Casimir bounds for Fe₇ as a 7-site fragment of the honeycomb lattice

All 7 sites are Fe³⁺ (s = 5/2). H = Σ J Sᵢ·Sⱼ over 6 bonds (model values, cm⁻¹):
J = 30 on 1–4, 2–3, 6–7
J = 10 on 2–5, 4–5, 5–6
Bound E₀, the lowest of its 279,936 energies, by splitting H into solvable pieces.

Bounds are rounded outwards (lower ones down, upper ones up). Gaps, the slack and its shares come from the printed numbers.

If H is a sum of pieces, E₀ is at least the sum of their lowest eigenvalues. S(A) sums the spins on the sites A, so S(A)² = Σ s(s+1) + 2Σ Sᵢ·Sⱼ. Two such spins of sizes a and b, coupled to c (written a ⊗ b → c), have S(A)·S(B) = [c(c+1) − a(a+1) − b(b+1)]/2. Images are under the 6 symmetries generated by (2 6)(3 7) and (1 3)(2 4).

Minimizing each bond, E₀ ≥ −3×30×(5/2)×(5/2 + 1) − 3×10×(5/2)×(5/2 + 1) = −1050. That would need S₅·S(2,4,6) = −3×8.75 = −26.25, below its minimum −21.25.

A star is a site with some of its neighbours. A linear program shares the couplings among stars:
  10 S₂·S(3,5) ≥ −10×(5/2)×(5 + 1) = −150; likewise S₄·S(1,5) and S₆·S(5,7)
  20 S₁·S₄ ≥ −20×(5/2)×(5/2 + 1) = −175; likewise S₂·S₃ and S₆·S₇
Pairs in several pieces get their full J: 20 + 10 = 30 on 1–4 (and pairs equivalent by symmetry). So E₀ ≥ −3×150 − 3×175 = −975.

Any state's mean energy bounds E₀ from above. A collinear state with 2, 4, 6 down satisfies every bond and gives −3×187.5 − 3×62.5 = −750. In a coupled state Sᵢ acts as gᵢS(A) (projection theorem), with g = 1 at first. Joining A to B adds the energy K times the product S(A)·S(B), where K = Σ J gᵢgⱼ over the bonds between them:
  Align S(3,5) to 5: g = 1/2.
  S₂ with S(3,5), 5/2 ⊗ 5 → 5/2: product (8.75 − 8.75 − 30)/2 = −15, K = 30×(1/2) + 10×(1/2) = 20, energy −300; g scales by (8.75 − 15)/8.75 = −5/7 and 12/7.
  S(2,3,5) with S₇, 5/2 ⊗ 5/2 → 5: product (30 − 8.75 − 8.75)/2 = 6.25, K = 0, energy 0; g scales by 1/2 and 1/2.
  S(2,3,5,7) with S₆, 5 ⊗ 5/2 → 5/2: product (8.75 − 30 − 8.75)/2 = −15, K = 10×(3/7) + 30×(1/2) = 135/7, energy −2025/7; g scales by (30 − 15)/8.75 = 12/7 and −5/7.
  S₁ with S(2,3,5,6,7), 5/2 ⊗ 5/2 → 5: product (30 − 8.75 − 8.75)/2 = 6.25, K = 0, energy 0; g scales by 1/2 and 1/2.
  S(1,2,3,5,6,7) with S₄, 5 ⊗ 5/2 → 5/2: product (8.75 − 30 − 8.75)/2 = −15, K = 30×(1/2) + 10×(18/49) = 915/49, energy −13725/49.
So E₀ ≤ −300 − 2025/7 − 13725/49 = −42600/49, with S = 5/2.

method | certified E₀ | relative gap to −918.39
6 bonds | ≥ −1050.00 | 14%
+ 7 stars | ≥ −975.00 | 6.2%
+ mixtures of S(A)², S(B)², S(A)·S(B) (<0.1 s) | ≥ −975.00 | 6.2%
SDP, ⟨O†O⟩ ≥ 0 for O linear in the spins (6 moments, <0.1 s) | ≥ −1050.01 | 14%
SDP, O quadratic (56 moments, <0.1 s) | ≥ −921.33 | 0.32%
collinear | ≤ −750.00 | 18%
coupled | ≤ −869.38 | 5.3%
matrix-product state (38 multiplets kept, S = 5/2, 1 s) | ≤ −918.39 | 0

Uncertified ⟨Sᵢ·Sⱼ⟩, averaged over images, in the matrix-product state (coupled state in brackets): −8.22 (−7.50) on 1–4, −5.97 (−6.48) on 2–5. The last split's slack, −918.39 + 975 = 56.61, divides among its pieces by how far their means in that state (from unrounded correlations) exceed their minima:
piece | mean | minimum | share with images
20 S₁·S₄ | −164.3 | −175 | 57%
10 S₂·S(3,5) | −141.8 | −150 | 43%